Temple's inequality for a cosh-type well in two-dimensional hyperbolic space

(a) A particle in two-dimensional hyperbolic space of curvature −1 has H = −∇² + V with V = (1/4) cosh²r − 4 sech²r (ħ²/2m = 1), where r is the distance from a fixed point. E₀ is its lowest energy. Enclose E₀ from the mean and variance of H in simple states, with a proved bound on the next level.
(b) As in (a), with V = (1/2) cosh²r − 4 sech²r.
(c) As in (a), with V = 4 cosh²r − 4 sech²r.

Bounds are rounded outwards (lower ones down, upper ones up), and energy variances are rounded up. Gaps and percentages come from the rounded numbers as printed.

(a) The ground state has no node, so work among radial states. Here ∇²ψ = ψ″ + ψ′ coth r, with weight sinh r. Put y = sech²r ∈ (0, 1], so that y′ = −2y tanh r, tanh²r = 1 − y and V = 1/(4y) − 4y.

Let E₁ be the next level in this sector. The Pöschl–Teller potential V₀ = −12y has levels eₙ = 1/4 − (5/2 − 2n)² for n < 5/4, and a continuum from 1/4. Since
  y(V − V₀ − 14/5) = 1/4 − 14y/5 + 8y² = 8(y − 7/40)² + 1/200 ≥ 0
min–max gives E₁ ≥ 14/5.

If E₁ ≥ ρ, then (H − E₀)(H − ρ) ≥ 0, so a state of mean energy η < ρ and variance σ² gives Temple's bounds η − σ²/(ρ − η) ≤ E₀ ≤ η. Take ρ = 14/5.

For ψ = φ = (sech r)^(17/6), (H + 187/36)ψ = (1/(4y) + 247y/36)φ. Averaging over the normalized φ², ⟨yⁿ⁺¹⟩/⟨yⁿ⟩ = (3n + 7)/(3n + 10), so ⟨1/y²⟩ = 7, ⟨1/y⟩ = 7/4, ⟨y⟩ = 7/10 and ⟨y²⟩ = 7/13. Then
  (ψ, (H + 187/36)ψ) = ⟨1/(4y) + 247y/36⟩ = 7/16 + 1729/360 = 3773/720
  ‖(H + 187/36)ψ‖² = ⟨1/(16y²) + 247/72 + 61009y²/1296⟩ = 7/16 + 247/72 + 32851/1296 = 4733/162
so η = −187/36 + 3773/720 = 11/240 and σ² = 4733/162 − (3773/720)² < 1.76. Thus E₀ ≥ 11/240 − 1.76/(14/5 − 11/240) > −0.594.

For ψ = (1 − y/3)φ with φ = sech³r, Hψ = (1/(4y) − 73/12 + 44y/3 − 26y²/3)φ. Averaging over the normalized φ², ⟨yⁿ⁺¹⟩/⟨yⁿ⟩ = (2n + 5)/(2n + 7), so ⟨1/y²⟩ = 5, ⟨1/y⟩ = 5/3, ⟨y⟩ = 5/7, ⟨y²⟩ = 5/9, ⟨y³⟩ = 5/11 and ⟨y⁴⟩ = 5/13. Then
  ‖ψ‖² = ⟨1 − 2y/3 + y²/9⟩ = 1 − 10/21 + 5/81 = 332/567
  (ψ, Hψ) = ⟨1/(4y) − 37/6 + 601y/36 − 122y²/9 + 26y³/9⟩ = 5/12 − 37/6 + 3005/252 − 610/81 + 130/99 = −269/6237
  ‖Hψ‖² = ⟨1/(16y²) − 73/(24y) + 6385/144 − 1645y/9 + 2885y²/9 − 2288y³/9 + 676y⁴/9⟩ = 5/16 − 365/72 + 6385/144 − 1175/9 + 14425/81 − 1040/9 + 260/9 = 145/324
so η = (−269/6237)/(332/567) = −269/3652 and σ² = (145/324)/(332/567) − (269/3652)² < 0.759. Thus E₀ ≥ −269/3652 − 0.759/(14/5 + 269/3652) > −0.338.

So −0.338 ≤ E₀ ≤ −0.073, a gap of 7.4% of the zero-point energy (3.56). Numerically (uncertified) E₀ ≈ −0.1893. On the same scale the lower bounds −0.594 and −0.338 miss it by 11% and 4.2%, and the upper bounds 0.046 and −0.073 by 6.6% and 3.3%. By Eckart's inequality the last state has a squared overlap of at least (ρ − η)/(ρ − E₀) ≥ (52473/18260)/(14/5 + 0.338) ≥ 0.915 with the true one.

(b) Put y = sech²r ∈ (0, 1], so that y′ = −2y tanh r, tanh²r = 1 − y and V = 1/(2y) − 4y.

The Pöschl–Teller potential V₀ = −12y has levels eₙ = 1/4 − (5/2 − 2n)² for n < 5/4, and a continuum from 1/4. Since
  y(V − V₀ − 4) = 1/2 − 4y + 8y² = 8(y − 1/4)² ≥ 0
min–max gives E₁ ≥ 4.

Take ρ = 4.

For ψ = φ = sech³r, (H + 6)ψ = (1/(2y) + 8y)φ. Averaging over the normalized φ², ⟨yⁿ⁺¹⟩/⟨yⁿ⟩ = (2n + 5)/(2n + 7), so ⟨1/y²⟩ = 5, ⟨1/y⟩ = 5/3, ⟨y⟩ = 5/7 and ⟨y²⟩ = 5/9. Then
  (ψ, (H + 6)ψ) = ⟨1/(2y) + 8y⟩ = 5/6 + 40/7 = 275/42
  ‖(H + 6)ψ‖² = ⟨1/(4y²) + 8 + 64y²⟩ = 5/4 + 8 + 320/9 = 1613/36
so η = −6 + 275/42 = 23/42 and σ² = 1613/36 − (275/42)² = 853/441. Thus E₀ ≥ 23/42 − (853/441)/(4 − 23/42) = −11/870 > −0.013.

For ψ = (1 − y/2)φ with φ = sech³r, Hψ = (1/(2y) − 25/4 + 18y − 13y²)φ. With ⟨y³⟩ = 5/11 and ⟨y⁴⟩ = 5/13 as well,
  ‖ψ‖² = ⟨1 − y + y²/4⟩ = 1 − 5/7 + 5/36 = 107/252
  (ψ, Hψ) = ⟨1/(2y) − 13/2 + 169y/8 − 22y² + 13y³/2⟩ = 5/6 − 13/2 + 845/56 − 110/9 + 65/22 = 859/5544
  ‖Hψ‖² = ⟨1/(4y²) − 25/(4y) + 913/16 − 238y + 973y²/2 − 468y³ + 169y⁴⟩ = 5/4 − 125/12 + 913/16 − 170 + 4865/18 − 2340/11 + 65 = 707/1584
so η = (859/5544)/(107/252) = 859/2354 and σ² = (707/1584)/(107/252) − (859/2354)² < 0.919. Thus E₀ ≥ 859/2354 − 0.919/(4 − 859/2354) > 0.112.

So 0.112 ≤ E₀ ≤ 0.365, a gap of 6.6% of the zero-point energy (3.84). Numerically (uncertified) E₀ ≈ 0.3373. On the same scale the lower bounds −0.013 and 0.112 miss it by 9.1% and 5.9%, and the upper bounds 0.548 and 0.365 by 5.5% and 0.72%. By Eckart's inequality the last state has a squared overlap of at least (ρ − η)/(ρ − E₀) ≥ (8557/2354)/(4 − 0.112) ≥ 0.934 with the true one.

(c) Put y = sech²r ∈ (0, 1], so that y′ = −2y tanh r, tanh²r = 1 − y and V = 4/y − 4y.

The Pöschl–Teller potential V₀ = −30y has levels eₙ = 1/4 − (9/2 − 2n)² for n < 9/4, and a continuum from 1/4. Since
  y(V − V₀ − 61/3) = 4 − 61y/3 + 26y² = 26(y − 61/156)² + 23/936 ≥ 0
min–max gives E₁ ≥ −6 + 61/3 = 43/3.

Take ρ = 43/3.

For ψ = φ = sech⁴r, (H + 12)ψ = (4/y + 16y)φ. Averaging over the normalized φ², ⟨yⁿ⁺¹⟩/⟨yⁿ⟩ = (2n + 7)/(2n + 9), so ⟨1/y²⟩ = 7/3, ⟨1/y⟩ = 7/5, ⟨y⟩ = 7/9 and ⟨y²⟩ = 7/11. Then
  (ψ, (H + 12)ψ) = ⟨4/y + 16y⟩ = 28/5 + 112/9 = 812/45
  ‖(H + 12)ψ‖² = ⟨16/y² + 128 + 256y²⟩ = 112/3 + 128 + 1792/11 = 10832/33
so η = −12 + 812/45 = 272/45 and σ² = 10832/33 − (812/45)² < 2.65. Thus E₀ ≥ 272/45 − 2.65/(43/3 − 272/45) > 5.724.

For ψ = (1 − y/2)φ with φ = sech⁵r, (H − 6)ψ = (4/y − 28 + 50y − 26y²)φ. Averaging over the normalized φ², ⟨yⁿ⁺¹⟩/⟨yⁿ⟩ = (2n + 9)/(2n + 11), so ⟨1/y²⟩ = 9/5, ⟨1/y⟩ = 9/7, ⟨y⟩ = 9/11, ⟨y²⟩ = 9/13, ⟨y³⟩ = 3/5 and ⟨y⁴⟩ = 9/17. Then
  ‖ψ‖² = ⟨1 − y + y²/4⟩ = 1 − 9/11 + 9/52 = 203/572
  (ψ, (H − 6)ψ) = ⟨4/y − 30 + 64y − 51y² + 13y³⟩ = 36/7 − 30 + 576/11 − 459/13 + 39/5 = −6/5005
  ‖(H − 6)ψ‖² = ⟨16/y² − 224/y + 1184 − 3008y + 3956y² − 2600y³ + 676y⁴⟩ = 144/5 − 288 + 1184 − 27072/11 + 35604/13 − 1560 + 6084/17 = 4384/12155
so η = 6 + (−6/5005)/(203/572) = 42606/7105 and σ² = (4384/12155)/(203/572) − (24/7105)² < 1.02. Thus E₀ ≥ 42606/7105 − 1.02/(43/3 − 42606/7105) > 5.874.

So 5.874 ≤ E₀ ≤ 5.997, a gap of 2.1% of the zero-point energy. Numerically (uncertified) E₀ ≈ 5.9375. On the same scale the lower bounds 5.724 and 5.874 miss it by 3.6% and 1.1%, and the upper bounds 6.045 and 5.997 by 1.8% and 1.0%. By Eckart's inequality the last state has a squared overlap of at least (ρ − η)/(ρ − E₀) ≥ (177697/21315)/(43/3 − 5.874) ≥ 0.985 with the true one.